Is the CCSD density matrix that of any state? FBP⁻ with B–P at 2.9 Å, (6e, 6o)

The model geometry is linear, with these bond lengths in Å: B–F 1.34; B–P 1.69. From there B–P is set to 2.9 Å, the pieces moving rigidly. H is the Coulomb Hamiltonian of 6 electrons in the 6 natural orbitals of a ¹A₁ CASSCF/cc-pVDZ solution, with 12 inner orbitals (8 a₁, 2 b₁, 2 b₂) kept full. This finite model is defined by its integrals in double precision, and its lower bounds say nothing about the continuum.

Orbitals (C2v labels; main atomic weights):
1 (b₁), 2 (b₂): π(B–P); P 3p 86%, B 2p 13%
3 (a₁): σ(B–P); B 2s 62%, P 3p 18%
4 (a₁): σ*(B–P); P 3p 80%, B 2s 17%
5 (b₁), 6 (b₂): π*(B–F, B–P); B 2p 80%, P 3p 14%

The determinant Φ with occupations |222000⟩ lies at −464.6889 hartree. E is H's lowest singlet eigenvalue, in millihartree (mEh) from there, and −E will be called the correlation energy. Which positivity conditions do the CCSD moments break, and does that take the CCSD energy below E?

Energy bounds are rounded outwards (lower ones down, upper ones up), and the Hartree–Fock, MP2, CCSD and CCSD(T) energies towards E. The bounds' gaps, and the percentages that follow, come from the printed numbers.

⟨H⟩ is linear in the one- and two-electron density matrices (the moments), so its minimum under conditions that every state obeys is a lower bound, here certified in interval arithmetic. The minimizing moments are called the optimum. With annihilators a, occupations n = a†a and their total N, ⟨B†B⟩ ≥ 0 for any linear combination B of monomials aa (D), a†a† (Q) or a†a (G). For aaa (T1) or a†aa (T2), the three-electron terms cancel in ⟨B†B + BB†⟩ ≥ 0. The moments are spin-invariant, and obey the sum rules ⟨X(N − 6)⟩ = ⟨XS_z⟩ = 0 for X = 1 or a†a.

Full CI (55 ¹A₁ functions) gives a state Ψ with the leading weights |222000⟩ 0.797, |121110⟩ 0.041, |211101⟩ 0.041, |112011⟩ 0.020, |202200⟩ 0.015, |022200⟩ 0.015. Ψ proves E ≤ −94.93 and is numerically exact, so a lower bound's gap to that is its own slack. MP2, CCSD (iterated from the CISD amplitudes) and CCSD(T) are floating-point values for the same H, on the restricted Hartree–Fock solution that Φ relaxes to. Its HOMO–LUMO gap is 0.31 hartree. In mEh from Φ, it lies at −28.18, MP2 at −54.50, CCSD at −91.80 and CCSD(T) at −95.66. Counted from Hartree–Fock, as is usual, the correlation energy would be only 66.75 mEh, and the shares of −E below would be 1.4 times as large.

The CCSD moments are symmetrized matrix elements between its left (Λ) and right states. They obey the sum rules and give its energy, but since the two states differ, squares need not be positive. Like the optima, they are uncertified. In this selection, n with no arrow counts both spins, and S is an orbital's spin.
rounded mean of | Ψ | CCSD | DQG+T1+T2 | DQG
n₁, n₂ | 1.866 | 1.886 | 1.826 | 1.803
n₃ | 1.836 | 1.835 | 1.807 | 1.814
n₄ | 0.175 | 0.200 | 0.202 | 0.222
n₅, n₆ | 0.128 | 0.097 | 0.170 | 0.179
a†₄↑a†₄↓a₁↓a₁↑ | −0.115 | −0.143 | −0.119 | −0.143
a†₅↑a†₅↓a₃↓a₃↑ | −0.106 | −0.115 | −0.112 | −0.162
a†₅↑a†₅↓a₁↓a₁↑ | −0.094 | −0.066 | −0.100 | −0.126
S₃·S₄ | −0.041 | −0.052 | −0.052 | −0.048
S₁·S₅ | −0.039 | −0.033 | −0.054 | −0.048

An eigenvalue is the least value of a condition's mean square over B with coefficients of norm 1. For the CCSD moments:
condition | eigenvalue | its operator B
D | −0.0016 | 0.68 a₅↓a₅↑ + 0.68 a₆↓a₆↑ + 0.18 a₃↓a₃↑ + 0.11 a₄↓a₄↑ + …
Q | −0.0017 | 0.65 a†₁↑a†₁↓ + 0.65 a†₂↑a†₂↓ + 0.26 a†₃↑a†₃↓ + 0.23 a†₄↑a†₄↓ + …
G | −0.0053 | 0.41 a†₁↑a₅↑ + 0.41 a†₁↓a₅↓ − 0.41 a†₂↑a₆↑ − 0.41 a†₂↓a₆↓ + 0.37 a†₃↑a₄↑ + …
T1 | −0.0016 | 0.64 a₄↓a₄↑a₁↑ − 0.50 a₅↑a₃↓a₃↑ − 0.25 a₄↓a₃↑a₁↑ − 0.25 a₅↑a₄↑a₃↓ + 0.24 a₄↑a₃↓a₁↑ + …
T2 | −0.0084 | 0.28 n₅↓a₄↑ + 0.28 n₆↓a₄↑ + 0.25 n₄↑a₃↑ + 0.22 n₅↑a₄↑ + 0.22 n₆↑a₄↑ + …

CCSD violates D, for example on orbitals 1, 2 [π(B–P)] and 5, 6 [π*(B–F, B–P)]. Take B₁ = a₂↑a₁↑ and B₂ = a₆↑a₅↑.
rounded mean of | Ψ | CCSD
B₁†B₁ = n₁↑n₂↑ | 0.8733 | 0.8871
B₂†B₂ = n₅↑n₆↑ | 0.0071 | 0.0011
B₁†B₂ = a†₁↑a†₂↑a₆↑a₅↑ | 0.0522 | 0.0428
In the last column the cross term's size exceeds the Cauchy–Schwarz limit √(0.8871×0.0011) = 0.0312. For B = B₁ − 15B₂, ⟨B†B⟩ = 0.8871 + 225×0.0011 − 30×0.0428 = −0.1494, against 0.9048 in Ψ.

CCSD violates Q, for example on orbitals 1, 2 [π(B–P)] and 5, 6 [π*(B–F, B–P)]. Take B₁ = a†₅↑a†₆↑ and B₂ = a†₁↑a†₂↑.
rounded mean of | Ψ | CCSD
B₁†B₁ = (1−n₅↑)(1−n₆↑) = 1 − n₅↑ − n₆↑ + n₅↑n₆↑ | 0.8788 | 0.9044
B₂†B₂ = (1−n₁↑)(1−n₂↑) = 1 − n₁↑ − n₂↑ + n₁↑n₂↑ | 0.0072 | 0.0010
B₁†B₂ = a₆↑a₅↑a†₁↑a†₂↑ = a†₁↑a†₂↑a₆↑a₅↑ | 0.0522 | 0.0428
In the last column the cross term's size exceeds the Cauchy–Schwarz limit √(0.9044×0.0010) = 0.0301. For B = B₁ − 15B₂, ⟨B†B⟩ = 0.9044 + 225×0.0010 − 30×0.0428 = −0.1546, against 0.9328 in Ψ.

CCSD violates G, for example on orbitals 1, 2 [π(B–P)] and 5, 6 [π*(B–F, B–P)]. Take B₁ = a†₅↑a₂↓ and B₂ = a†₁↑a₆↓.
rounded mean of | Ψ | CCSD
B₁†B₁ = n₂↓(1−n₅↑) = n₂↓ − n₂↓n₅↑ | 0.8802 | 0.8967
B₂†B₂ = (1−n₁↑)n₆↓ = n₆↓ − n₁↑n₆↓ | 0.0112 | 0.0021
B₁†B₂ = a†₂↓a₅↑a†₁↑a₆↓ = −a†₁↑a†₂↓a₆↓a₅↑ | −0.0724 | −0.0519
In the last column the cross term's size exceeds the Cauchy–Schwarz limit √(0.8967×0.0021) = 0.0434. For B = B₁ + 13B₂, ⟨B†B⟩ = 0.8967 + 169×0.0021 − 26×0.0519 = −0.0978, against 0.8906 in Ψ.

CCSD violates T2, for example on orbitals 1, 2 [π(B–P)], 3 [σ(B–P)], 4 [σ*(B–P)] and 5, 6 [π*(B–F, B–P)]. Take B₁ = a†₆↓a₂↑a₁↑, B₂ = a†₄↓a₄↑a₁↑, B₃ = a†₃↓a₅↑a₃↑ and B₄ = a†₃↓a₄↑a₁↑, with {B₁†, B₃} = {B₂†, B₃} = 0 (braces are anticommutators).
rounded mean of | Ψ | CCSD
{B₁†, B₁} = n₁↑n₂↑(1−n₆↓) + (1−n₁↑)(1−n₂↑)n₆↓ = n₆↓ + n₁↑n₂↑ − n₁↑n₆↓ − n₂↑n₆↓ | 0.8412 | 0.8484
{B₂†, B₂} = n₁↑n₄↑(1−n₄↓) + (1−n₁↑)(1−n₄↑)n₄↓ | 0.0505 | 0.0576
{B₃†, B₃} = n₃↑(1−n₃↓)n₅↑ + (1−n₃↑)n₃↓(1−n₅↑) | 0.0505 | 0.0576
{B₄†, B₄} = n₁↑(1−n₃↓)n₄↑ + (1−n₁↑)n₃↓(1−n₄↑) | 0.0376 | 0.0152
{B₁†, B₂} = −[n₁↑ + (1−n₁↑)]a†₂↑a†₄↓a₆↓a₄↑ = −a†₂↑a†₄↓a₆↓a₄↑ | −0.0015 | 0.0018
{B₁†, B₄} = −[n₁↑ + (1−n₁↑)]a†₂↑a†₃↓a₆↓a₄↑ = −a†₂↑a†₃↓a₆↓a₄↑ | 0.0603 | 0.0567
{B₂†, B₄} = −[n₁↑n₄↑ − (1−n₁↑)(1−n₄↑)]a†₃↓a₄↓ = (1 − n₁↑ − n₄↑)a†₃↓a₄↓ | −0.0160 | −0.0085
{B₃†, B₄} = [(1−n₃↓) + n₃↓]a†₃↑a†₅↑a₄↑a₁↑ = a†₃↑a†₅↑a₄↑a₁↑ | 0.0326 | 0.0252
For B = B₁ − 2B₂ + 5B₃ − 12B₄, the last column gives ⟨B†B + BB†⟩ = 0.8484 + 4×0.0576 + 25×0.0576 + 144×0.0152 − 4×0.0018 − 24×0.0567 − 48×0.0085 − 120×0.0252 = −0.0924, against 1.5989 in Ψ.

The lower bounds L are:
conditions | L | gap over −E | seconds
DQ | −930.85 | 881% | 0.07
DQG | −115.99 | 22% | 0.1
DQG+T1 | −106.78 | 12% | 0.2
DQG+T1+T2 | −101.76 | 7.2% | 0.6
Each comes with an identity ⟨H⟩ − L = a sum of squares, which holds for any moments that obey the sum rules. Split by condition, the certificates found give, in mEh:
certificate | moments | D | Q | G | T1 | T2 | rounding | ⟨H⟩ − L
DQ | Ψ | 439.93 | 395.98 | – | – | – | 0.01 | 835.92
DQ | CCSD | 443.12 | 395.94 | – | – | – | −0.01 | 839.05
DQG | Ψ | 1.90 | 2.10 | 17.05 | – | – | 0.01 | 21.06
DQG | CCSD | 2.20 | 1.72 | 20.27 | – | – | 0.00 | 24.19
DQG+T1 | Ψ | 1.03 | 0.74 | 6.37 | 3.71 | – | 0.00 | 11.85
DQG+T1 | CCSD | 1.74 | 0.27 | 8.92 | 4.06 | – | −0.01 | 14.98
DQG+T1+T2 | Ψ | 0.48 | 0.15 | 2.88 | 0.61 | 2.70 | 0.01 | 6.83
DQG+T1+T2 | CCSD | 1.12 | 0.19 | 4.26 | 0.69 | 3.69 | 0.01 | 9.96

CCSD is at least 3.13 mEh above E (about 3.3% of −E), although no state has its moments. CCSD(T) lies within the last pair of printed bounds, which do not say on which side of E it is. MP2 is at least 40.43 mEh above E (about 43% of −E).